Bose–Bose mixture on the kagome lattice at filling 1/4 + 1/4

Each site of the infinite kagome lattice (corner-sharing triangles) holds any number of bosons a and b, with n = n_a + n_b. A site has 4 neighbours.
H = −Σ_⟨ij⟩ K_ij + Σ u_i, with K_ij = a_i†a_j + b_i†b_j + h.c. and u = 10n_a(n_a − 1) + 10n_b(n_b − 1) − 10n_a n_b.
Bound e, the lowest energy per site at mean density ⟨n_a⟩ = 1/4 and ⟨n_b⟩ = 1/4.

Bounds and percentage ranges are rounded outwards (lower ends down, upper ends up). Gaps and other percentages come from the printed numbers.

Anderson's bound writes H as a sum of overlapping cluster Hamiltonians h, each at least its lowest level. A chemical potential handles the density: replacing u by v = u + 7.22n shifts e by 3.61. Each h conserves N = Σ n, so small N can be diagonalized (levels at or near the minimum are rounded down, to certified floors). For the tail of large N, h is bounded by a sum of one-site floors, since ±K_ij ≤ n_i + n_j, and minimizing over the composition gives u ≥ (5/2)n² − 10n.
A bond has h = −K₁₂ + ¼(v₁ + v₂). On |a, b⟩, |ab, 0⟩ (symmetrized) it is [3.61, −2; −2, 1.11]. For N = 0…5 the lowest levels, with their (N_a, N_b), are 0, 0.805 (1, 0), 0.002 (1, 1), 1.115 (2, 1), 0.784 (2, 2), 3.487 (3, 2). For whole n the floor is 0.625n² − 1.695n ≥ 2n − 5.46 on each end, so h ≥ 2N − 10.92, which is at least 1.08 from N = 6 on. So e ≥ −3.61 + 2 × 0 ≥ −3.610.

For the star of bonds around a site, let h be 0.45u + 2.94n at the centre, plus the mean of 0.55u + 3.33n − 2K over its 4 neighbours. For N = 0…7 the lowest levels, with their (N_a, N_b), are 0, 0.434 (1, 0), −0.039 (1, 1), 0.292 (2, 1), −0.0426 (2, 2), 0.286 (3, 2), 0.027 (3, 3), 0.418 (4, 3), and none is below 0.204 from there to N = 16. For whole n the floor is 1.125n² − 3.56n ≥ 2n − 6.62 on the centre and 0.34375n² − 1.0425n ≥ 2n − 6.67 on each of 4 tips, so h ≥ 2N − 33.3, which is at least 0.7 from N = 17 on. The stars add up to H with u replaced by u + 6.27n, so e ≥ −3.135 − 0.0426 ≥ −3.178.

Trial states bound e from above. The best Gutzwiller product of one-site states that was found without phase separation has probabilities P(0), P(1), … ≈ 0.674, 0.157, 0.164, 0.005, <0.001, … with |⟨a⟩| = 0.38 and |⟨b⟩| = 0.38. From its unrounded amplitudes, on-site energy −1.6126 and hopping −1.1656 give e ≤ −2.778. Products of clusters of 2 sites, holding 1/4 of the bonds, give −2.804. Those of 3 sites, holding 1/2 of the bonds, give −2.842. Gathering everything into a cluster product of density 1, with the rest empty, gives 1/2 × (−5.752), or e ≤ −2.876.

In the table, a cluster's bonds first have equal weights within a class, each with its share of its ends. Then each u, n_a, n_b and bond gets its own weight. The chemical potential is optimized for every entry. Sectors up to the listed N are certified one by one, on symmetric states, which hold the lowest level by Perron–Frobenius. An asterisk means that the tail's floor is reached, so a higher N could do better. Gaps from the reweighted bounds to −2.876 are relative to T = 1.12, the size of the hopping energy in the phase-separated state.
clusters | sites | N ≤ | states in the largest sector | e ≥ (equal) | e ≥ (reweighted) | gap | seconds
bonds | 2 | 18 | 50 | −3.609 | −3.609 | 65% | 0.8
pairs of adjacent bonds | 3 | 12 | 400 | −3.390 | −3.351 | 42% | 4
triangles | 3 | 10 | 78 | −3.351 | −3.351 | 42% | 0.3
stars | 5 | 15 | 8579 | −3.251* | −3.174* | 27% | 14

For the stars, leaving the weights of n or of u unoptimized gives −3.206 or −3.206. With all weights free, also making equivalent sites agree on every P(n) up to n = 4 gives −3.123. Thus −3.123 ≤ e ≤ −2.876, and the Gutzwiller bound is too high by 8.7% to 31% of T.

With the hopping scaled by s, using reweighted pairs of adjacent bonds:
s | e ≥ | Gutzwiller e ≤
1/4 | −2.555 | −2.499
1/2 | −2.725 | −2.499
3/4 | −3.001 | −2.545
5/4 | −3.751 | −3.105
3/2 | −4.180 | −3.480
2 | −5.090 | −4.306
As e is concave in s, the true hopping energy at s = 1 is at least (−5.09 + 2.876)/1 = −2.214 and at most (−2.876 + 2.555)/0.75 = −0.428.